Two-electron density-matrix bounds for germane (GeH₄) with Ge–H at 2.6 Å, (8e, 8o)

The model geometry is Td, with these bond lengths in Å: each Ge–H 1.53. From there Ge–H1, Ge–H2, Ge–H3 and Ge–H4 are set to 2.6 Å, the pieces moving rigidly. H is the Coulomb Hamiltonian of 8 electrons in the 8 natural orbitals of a ¹A₁ CASSCF/cc-pVDZ solution, with 14 inner orbitals (7 a₁, 1 a₂, 3 b₁, 3 b₂) kept full. This finite model is defined by its integrals in double precision, and its lower bounds say nothing about the continuum.

Orbitals (C2v labels; main atomic weights):
1 (a₁): Ge 4s
2 (a₁): σ(Ge–H); H 1s 65%, Ge 4p 33%
3 (b₁): σ(Ge–H1, Ge–H2); H1/H2 1s 66%, Ge 4p 33%
4 (b₂): σ(Ge–H3, Ge–H4); H3/H4 1s 66%, Ge 4p 33%
5 (a₁): σ*(Ge–H); H 1s 90%, Ge 4s 10%
6 (a₁): σ*(Ge–H); Ge 4p 65%, H 1s 34%
7 (b₁): σ*(Ge–H1, Ge–H2); Ge 4p 65%, H1/H2 1s 34%
8 (b₂): σ*(Ge–H3, Ge–H4); Ge 4p 65%, H3/H4 1s 34%

The determinant Φ with occupations |22220000⟩ lies at −2077.1672 hartree. E is H's lowest singlet eigenvalue, in millihartree (mEh) from there, and −E will be called the correlation energy. How closely does each positivity condition bound E, and what does it forbid?

Energy bounds are rounded outwards (lower ones down, upper ones up). The gaps and percentages that follow come from the printed numbers, and are rounded down where marked ≥.

⟨H⟩ is linear in the one- and two-electron density matrices (the moments), so its minimum under conditions that every state obeys is a lower bound, here certified in interval arithmetic. The minimizing moments are called the optimum. With annihilators a, occupations n = a†a and their total N, ⟨B†B⟩ ≥ 0 for any linear combination B of monomials aa (D), a†a† (Q) or a†a (G). For aaa (T1) or a†aa (T2), the three-electron terms cancel in ⟨B†B + BB†⟩ ≥ 0. The moments are spin-invariant, and obey the sum rules ⟨X(N − 8)⟩ = ⟨XS_z⟩ = 0 for X = 1 or a†a. So the 8 electrons form 10 singlet and 18 triplet pairs, as do the 8 holes. The 352 distinct moments fill blocks of these sizes.
operators | A₁ | A₂ | B₁ | B₂
D, Q, spin 0 | 16 | 4 | 8 | 8
D, Q, spin 1 | 8 | 4 | 8 | 8
G, spin 0 | 24 | 8 | 16 | 16
G, spin 1 | 24 | 8 | 16 | 16
T1, spin 1/2 | 52 | 32 | 42 | 42
T1, spin 3/2 | 12 | 16 | 14 | 14
T2, spin 1/2 | 160 | 96 | 128 | 128
T2, spin 3/2 | 64 | 48 | 56 | 56

H couples Φ by V = 87 mEh to a function with occupations |21121010⟩ that lies Δ = 406 above it, so those two alone reach about Δ/2 − √(V² + Δ²/4) = −18. Full CI (492 ¹A₁ functions) gives a state Ψ with the leading weights |22220000⟩ 0.547, |21121010⟩ 0.054, |21211001⟩ 0.054, |22202000⟩ 0.039, |22022000⟩ 0.039, |20222000⟩ 0.039 and occupations 1.955, 1.662, 1.662, 1.662, 0.537, 0.174, 0.174, 0.174. With such a weight, Φ may lie well above the Hartree–Fock determinant, which would make relative gaps look smaller. Ψ proves E ≤ −223.24 and is numerically exact, so a lower bound's gap to that is its own slack. Among cheaper upper bounds, CISD (51 functions) gives −170, CISDT (159 functions) gives −185 and CISDTQ (333 functions) gives −217.7.

In the ladder, Pauli caps each spin orbital at one electron. An eigenvalue is the least value of a condition's mean square over B with coefficients of norm 1, and the last column has those below −10⁻⁵ of the next two conditions, at each optimum.
conditions | E ≥ | gap | gap over −E | seconds | eigenvalues
D | −1946 | 1722.76 | 772% | 0.03 | Q −2.0, G −4.5
D+Pauli | −1530 | 1306.76 | 585% | 0.04 | Q −0.99, G −2.7
DQ | −711 | 487.76 | 218% | 0.04 | G −3.0, T1 −0.50
DG | −267.5 | 44.26 | 20% | 0.07 | Q −0.084, T1 −0.081
DQG | −250.8 | 27.56 | 12% | 0.08 | T1 −0.044, T2 −0.062
DQG+T1 | −233.04 | 9.80 | 4.4% | 0.2 | T2 −0.010
DQG+T2 | −225.66 | 2.42 | 1.1% | 1.1 | T1 −0.0021
DQG+T1+T2 | −225.30 | 2.06 | 0.92% | 1.6 | –

D alone lets orbital 1 [Ge 4s] hold 3.34 electrons, and Pauli closes 24% of the D gap.

The D+Pauli optimum violates Q, for example on orbital 1 [Ge 4s]. For B = a†₁↑a†₁↓, B†B = (1−n₁↑)(1−n₁↓) = 1 − n₁↑ − n₁↓ + n₁↑n₁↓ has the mean 0.009 in Ψ, but −0.955 in that optimum. In all, Q closes 63% of the D+Pauli gap. Imposing this inequality alone gives E ≥ −1491, or 4.8% of the gain from Q.

The DQ optimum violates G, for example on orbitals 1 [Ge 4s] and 5 [σ*(Ge–H)]. For B = a†₁↑a₅↑, B†B = (1−n₁↑)n₅↑ = n₅↑ − n₁↑n₅↑ has the mean 0.012 in Ψ, but −1.000 in that optimum. In all, G closes 94% of the DQ gap. Imposing this inequality alone gains next to nothing. All of G on these 2 orbitals gains next to nothing.

The DG optimum violates Q, for example on orbitals 3 [σ(Ge–H1, Ge–H2)], 4 [σ(Ge–H3, Ge–H4)] and 5 [σ*(Ge–H)]. Take B₁ = a†₅↑a†₅↓, B₂ = a†₃↑a†₃↓ and B₃ = a†₄↑a†₄↓.
rounded mean of | Ψ | DG
B₁†B₁ = (1−n₅↑)(1−n₅↓) = 1 − n₅↑ − n₅↓ + n₅↑n₅↓ | 0.621 | 0.502
B₂†B₂ = (1−n₃↑)(1−n₃↓) = 1 − n₃↑ − n₃↓ + n₃↑n₃↓ | 0.117 | 0.113
B₃†B₃ = (1−n₄↑)(1−n₄↓) = 1 − n₄↑ − n₄↓ + n₄↑n₄↓ | 0.117 | 0.113
B₁†B₂ = a₅↓a₅↑a†₃↑a†₃↓ = a†₃↑a†₃↓a₅↓a₅↑ | −0.166 | −0.175
B₁†B₃ = a₅↓a₅↑a†₄↑a†₄↓ = a†₄↑a†₄↓a₅↓a₅↑ | −0.166 | −0.175
B₂†B₃ = a₃↓a₃↑a†₄↑a†₄↓ = a†₄↑a†₄↓a₃↓a₃↑ | 0.016 | −0.011
For B = 2B₁ + 3B₂ + 3B₃, the last column gives ⟨B†B⟩ = 4×0.502 + 9×0.113 + 9×0.113 − 12×0.175 − 12×0.175 − 18×0.011 = −0.356, against 0.894 in Ψ. In all, Q closes 38% of the DG gap. Imposing this 3×3 block alone gains next to nothing. All of Q on these 3 orbitals gains next to nothing.

The DQG optimum violates T1, for example on orbitals 2 [σ(Ge–H)] and 5, 6 [σ*(Ge–H)]. Take B₁ = a₆↑a₅↓a₅↑ and B₂ = a₆↑a₂↓a₂↑ (braces are anticommutators).
rounded mean of | Ψ | DQG
{B₁†, B₁} = n₅↑n₅↓n₆↑ + (1−n₅↑)(1−n₅↓)(1−n₆↑) = 1 − n₅↑ − n₅↓ − n₆↑ + n₅↑n₅↓ + n₅↑n₆↑ + n₅↓n₆↑ | 0.607 | 0.603
{B₂†, B₂} = n₂↑n₂↓n₆↑ + (1−n₂↑)(1−n₂↓)(1−n₆↑) | 0.105 | 0.042
{B₁†, B₂} = [n₆↑ + (1−n₆↑)]a†₅↑a†₅↓a₂↓a₂↑ = a†₅↑a†₅↓a₂↓a₂↑ | −0.166 | −0.191
In the last column the cross term's size exceeds the Cauchy–Schwarz limit √(0.603×0.042) = 0.159. For B = B₁ + 3B₂, ⟨B†B + BB†⟩ = 0.603 + 9×0.042 − 6×0.191 = −0.165, against 0.556 in Ψ. In all, T1 closes 64% of the DQG gap. Imposing this 2×2 block alone gains next to nothing. All of T1 on these 3 orbitals gains next to nothing.

The DQG optimum violates T2, for example on orbitals 1 [Ge 4s] and 5 [σ*(Ge–H)]. For B = a†₁↓a₅↑a₁↑, {B†, B} = n₁↑(1−n₁↓)n₅↑ + (1−n₁↑)n₁↓(1−n₅↑) = n₁↓ − n₁↑n₁↓ + n₁↑n₅↑ − n₁↓n₅↑ has the mean 0.007 in Ψ, but −0.016 in that optimum. In all, T2 closes 91% of the DQG gap. Imposing this inequality alone gives E ≥ −250.4, or 1.6% of the gain from T2. All of T2 on these 2 orbitals gives E ≥ −250.3, or 2.0% of that gain.

The DQG+T1 optimum violates T2, for example on orbitals 1 [Ge 4s], 3 [σ(Ge–H1, Ge–H2)], 5 [σ*(Ge–H)] and 7 [σ*(Ge–H1, Ge–H2)]. Take B₁ = a†₁↓a₇↑a₃↑ and B₂ = a†₁↓a₅↑a₁↑.
rounded mean of | Ψ | DQG+T1
{B₁†, B₁} = (1−n₁↓)n₃↑n₇↑ + n₁↓(1−n₃↑)(1−n₇↑) = n₁↓ − n₁↓n₃↑ − n₁↓n₇↑ + n₃↑n₇↑ | 0.1112 | 0.1102
{B₂†, B₂} = n₁↑(1−n₁↓)n₅↑ + (1−n₁↑)n₁↓(1−n₅↑) | 0.0067 | 0.0001
{B₁†, B₂} = [(1−n₁↓) + n₁↓]a†₃↑a†₇↑a₅↑a₁↑ = a†₃↑a†₇↑a₅↑a₁↑ | −0.0108 | −0.0103
In the last column the cross term's size exceeds the Cauchy–Schwarz limit √(0.1102×0.0001) = 0.0033. For B = B₁ + 7B₂, ⟨B†B + BB†⟩ = 0.1102 + 49×0.0001 − 14×0.0103 = −0.0291, against 0.2883 in Ψ. In all, T2 closes 79% of the DQG+T1 gap. Imposing this 2×2 block alone gains next to nothing. All of T2 on these 4 orbitals gives E ≥ −232.94, or 1.3% of the gain from T2.

The optima's moments, here and above, are uncertified. In this selection, n with no arrow counts both spins, and S is an orbital's spin.
rounded mean of | Ψ | DQG+T1+T2 | DQG+T1 | DQG | DQ
n₁ | 1.955 | 1.951 | 1.947 | 1.883 | 1.000
n₂, n₃, n₄ | 1.662 | 1.657 | 1.650 | 1.678 | 1.000
n₅ | 0.537 | 0.539 | 0.546 | 0.518 | 1.000
n₆, n₇, n₈ | 0.174 | 0.179 | 0.185 | 0.189 | 1.000
a†₅↑a†₅↓a₂↓a₂↑ | −0.166 | −0.164 | −0.167 | −0.191 | 0.222
a†₇↑a†₇↓a₃↓a₃↑ | −0.125 | −0.130 | −0.139 | −0.170 | −0.386
a†₆↑a†₆↓a₂↓a₂↑ | −0.064 | −0.073 | −0.105 | −0.158 | −0.785
S₂·S₃ | −0.057 | −0.058 | −0.057 | −0.052 | 0.143
S₅·S₆ | −0.050 | −0.052 | −0.046 | −0.051 | −0.129

So −225.30 ≤ E ≤ −223.24. CISD provably holds at least 170/250.8 ≥ 67.7% of the correlation energy by DQG, and 170/225.30 ≥ 75.4% by DQG+T1+T2.